Charge transfer with three strictly correlated electrons on 11 sites of a triangular lattice

A finite lattice model has three electrons, at most one per site. Along two unit vectors at 60°, the sites are A (0,0), B (0,1), C (4,0), D (5,0), E (4,1), F (5,1), G (2,2), H (3,2), J (4,2), K (5,2), L (4,3):

  A       C D
   B       E F
        G H J K
             L

The Coulomb pair energy 100/r is rounded to w = 100, 58, 50, 38, 33, 29, 28, 25, 23, 22, 20, 19, 18, 16, 16 at squared distances r² = 1, 3, 4, 7, 9, 12, 13, 16, 19, 21, 25, 28, 31, 37, 39. For 0 ≤ x ≤ 0.4 the mean occupations are ρ = A 0.2, B x, C 0.3, D 0.2, E 0.5 − x, F 0.3, G 0.1 + x, H 0.4 − x, J 0.3, K 0.4, L 0.3. A plan is a mixture of configurations (lists of occupied sites) with these means, and V(x) is the least mean repulsion of any plan.

The pair energies are
    B  C   D   E   F  G   H   J   K   L
A 100 25  20  22  18 29  23  19  16  16
B     28  22  25  20 38  28  22  18  19
C        100 100  58 50  58  50  38  33
D            100 100 38  50  58  50  38
E                100 58 100 100  58  50
F                    38  58 100 100  58
G                       100  50  33  38
H                           100  50  58
J                               100 100
K                                   100

Lower bounds. For a potential u on the sites, let c be the least of repulsion minus summed u over the 165 configurations. Averaging over a plan gives V(x) ≥ c + Σ u_i ρ_i(x), a line of slope u_B + u_G − u_E − u_H. Each u below is optimal at the stated x, and a configuration that attains c is in brackets.
1. At x = 0, u = (0, 6, 91, 95, 150, 123, 60, 116, 147, 95, 91) has c = 141 − 297 = −156 (AEJ) and Σuρ = 320 − 200x, so V ≥ 164 − 200x.
2. At x = 0.4, u = (0, 6, 43, 43, 60, 63, 43, 54, 72, 56, 49) has c = 94 − 115 = −21 (ACJ) and Σuρ = 155 − 65x, so V ≥ 134 − 65x.
3. Lines 1 and 2 cross at x ≈ 0.22, where u = (0, 5, 64, 67, 103, 100, 49, 89, 120, 83, 75) has c = 94 − 184 = −90 (ACJ) and Σuρ = 246.3 − 138x, so V ≥ 156.3 − 138x.
4. Lines 1 and 3 cross at x ≈ 0.12, where u = (0, 5, 77, 81, 129, 113, 53, 102, 130, 85, 77) has c = 141 − 259 = −118 (AEJ) and Σuρ = 279.9 − 173x, so V ≥ 161.9 − 173x.
5. Lines 2 and 3 cross at x ≈ 0.31, where u = (0, 6, 57, 59, 76, 79, 43, 70, 87, 69, 62) has c = 94 − 144 = −50 (ACJ) and Σuρ = 195.2 − 97x, so V ≥ 145.2 − 97x.
6. Lines 1 and 4 cross at x ≈ 0.08, where u = (0, 6, 79, 83, 132, 114, 54, 104, 132, 86, 79) has c = 141 − 264 = −123 (AEJ) and Σuρ = 285.2 − 176x, so V ≥ 162.2 − 176x.
7. Lines 3 and 4 cross at x = 0.16, where u = (0, 5, 72, 71, 119, 108, 53, 97, 128, 83, 75) has c = 94 − 200 = −106 (ACJ) and Σuρ = 265.9 − 158x, so V ≥ 159.9 − 158x.
8. Lines 3 and 5 cross at x ≈ 0.27, where u = (0, 5, 64, 67, 91, 88, 49, 77, 96, 71, 63) has c = 94 − 160 = −66 (ACJ) and Σuρ = 216.3 − 114x, so V ≥ 150.3 − 114x.
9. Lines 3 and 7 cross at x = 0.18, where u = (0, 5, 68, 67, 111, 104, 53, 93, 124, 83, 75) has c = 94 − 192 = −98 (ACJ) and Σuρ = 255.9 − 146x, so V ≥ 157.9 − 146x.

Upper bounds. At both ends, and wherever the highest line changes, a plan attains it:
x = 0: 0.3 CHK + 0.3 EFL + 0.2 AEJ + 0.1 DGJ + 0.1 DHK costs 0.3·146 + 0.3·208 + 0.2·141 + 0.1·146 + 0.1·150 = 164.
Lines 1 and 6, x = 1.8/24 = 0.075: 0.225 CFL + 0.2 AEJ + 0.175 DHK + 0.15 EGK + 0.075 BEJ + 0.075 CHK + 0.075 FHL + 0.025 DGJ costs 0.225·149 + 0.2·141 + 0.175·150 + 0.15·149 + 0.075·147 + 0.075·146 + 0.075·174 + 0.025·146 = 149.
Lines 6 and 4, x = 0.3/3 = 0.1: 0.2 AEJ + 0.2 CFL + 0.1 BEK + 0.1 CHK + 0.1 DGJ + 0.1 DHK + 0.1 EGK + 0.1 FHL costs 0.2·141 + 0.2·149 + 0.1·101 + 0.1·146 + 0.1·146 + 0.1·150 + 0.1·149 + 0.1·174 = 144.6.
Lines 4 and 7, x = 2/15: 0.2 DGJ + 1/6 CFL + 2/15 BEK + 2/15 CHK + 2/15 FHL + 0.1 AEJ + 0.1 AEK + 1/30 EGK costs 0.2·146 + (1/6)·149 + (2/15)·101 + (2/15)·146 + (2/15)·174 + 0.1·141 + 0.1·96 + (1/30)·149 = 833/6.
Lines 7 and 9, x = 2/12 = 1/6: 0.2 DGJ + 1/6 BEK + 1/6 FHL + 2/15 CFL + 0.1 ACJ + 0.1 AEK + 1/15 CHK + 1/15 EGK costs 0.2·146 + (1/6)·101 + (1/6)·174 + (2/15)·149 + 0.1·94 + 0.1·96 + (1/15)·146 + (1/15)·149 = 4007/30.
Lines 9 and 3, x = 1.6/8 = 0.2: 0.2 BEK + 0.2 DGJ + 0.1 ACJ + 0.1 AEK + 0.1 CFL + 0.1 CHK + 0.1 FGL + 0.1 FHL costs 0.2·101 + 0.2·146 + 0.1·94 + 0.1·96 + 0.1·149 + 0.1·146 + 0.1·134 + 0.1·174 = 128.7.
Lines 3 and 8, x = 6/24 = 0.25: 0.25 BEK + 0.25 FGL + 0.15 CHK + 0.1 ACJ + 0.1 ADJ + 0.1 DGJ + 0.05 CFL costs 0.25·101 + 0.25·134 + 0.15·146 + 0.1·94 + 0.1·97 + 0.1·146 + 0.05·149 = 121.8.
Lines 8 and 5, x = 5.1/17 = 0.3: 0.3 FGL + 0.2 ACJ + 0.2 BEK + 0.1 BDJ + 0.1 CHK + 0.1 DGK costs 0.3·134 + 0.2·94 + 0.2·101 + 0.1·102 + 0.1·146 + 0.1·121 = 116.1.
Lines 5 and 2, x = 11.2/32 = 0.35: 0.25 FGL + 0.2 DGK + 0.15 ACJ + 0.15 BCJ + 0.15 BEK + 0.05 AHK + 0.05 BFL costs 0.25·134 + 0.2·121 + 0.15·94 + 0.15·100 + 0.15·101 + 0.05·89 + 0.05·97 = 111.25.
x = 0.4: 0.2 BCJ + 0.2 DGK + 0.2 FGL + 0.1 ACJ + 0.1 AGK + 0.1 BEK + 0.1 BFL costs 0.2·100 + 0.2·121 + 0.2·134 + 0.1·94 + 0.1·78 + 0.1·101 + 0.1·97 = 108.
Mixing neighbouring plans attains it in between, so V is exact throughout. Its greatest sag below its end-to-end chord is 7.3, and relative to that the largest gap was 83% with 2 lines, 20% with 3 or 4, 6.8% with 5 to 7 and 2.2% with 8.

At a kink two potentials are optimal, so their difference stops a combination of counts n from fluctuating:
x | slope | in every optimal plan
0.075 | −200 → −176 | 4n(AB) + 2n(G) + n(FK) − n(J) − 2n(E) = 1
0.1 | −176 → −173 | 2n(A) + n(BFGK) − n(E) = 1
2/15 | −173 → −158 | 5n(ABG) + 3n(JKL) − 5n(DE) = 3
1/6 | −158 → −146 | n(ABGKL) − n(E) = 1
0.2 | −146 → −138 | n(ABDKL) − n(E) = 1
0.25 | −138 → −114 | n(ABCDG) − n(J) = 1
0.3 | −114 → −97 | 10n(B) + 9n(A) + 8n(L) + 7n(K) + 3n(G) + 2n(CH) + n(D) − 6n(E) = 11, and also n(CDEF) = 1
0.35 | −97 → −65 | 16n(ABG) + 3n(KL) + 2n(C) + n(J) = 19, and also n(ABG) = 1
For any bias b between −97 and −65, V(x) − bx is least at x = 0.35.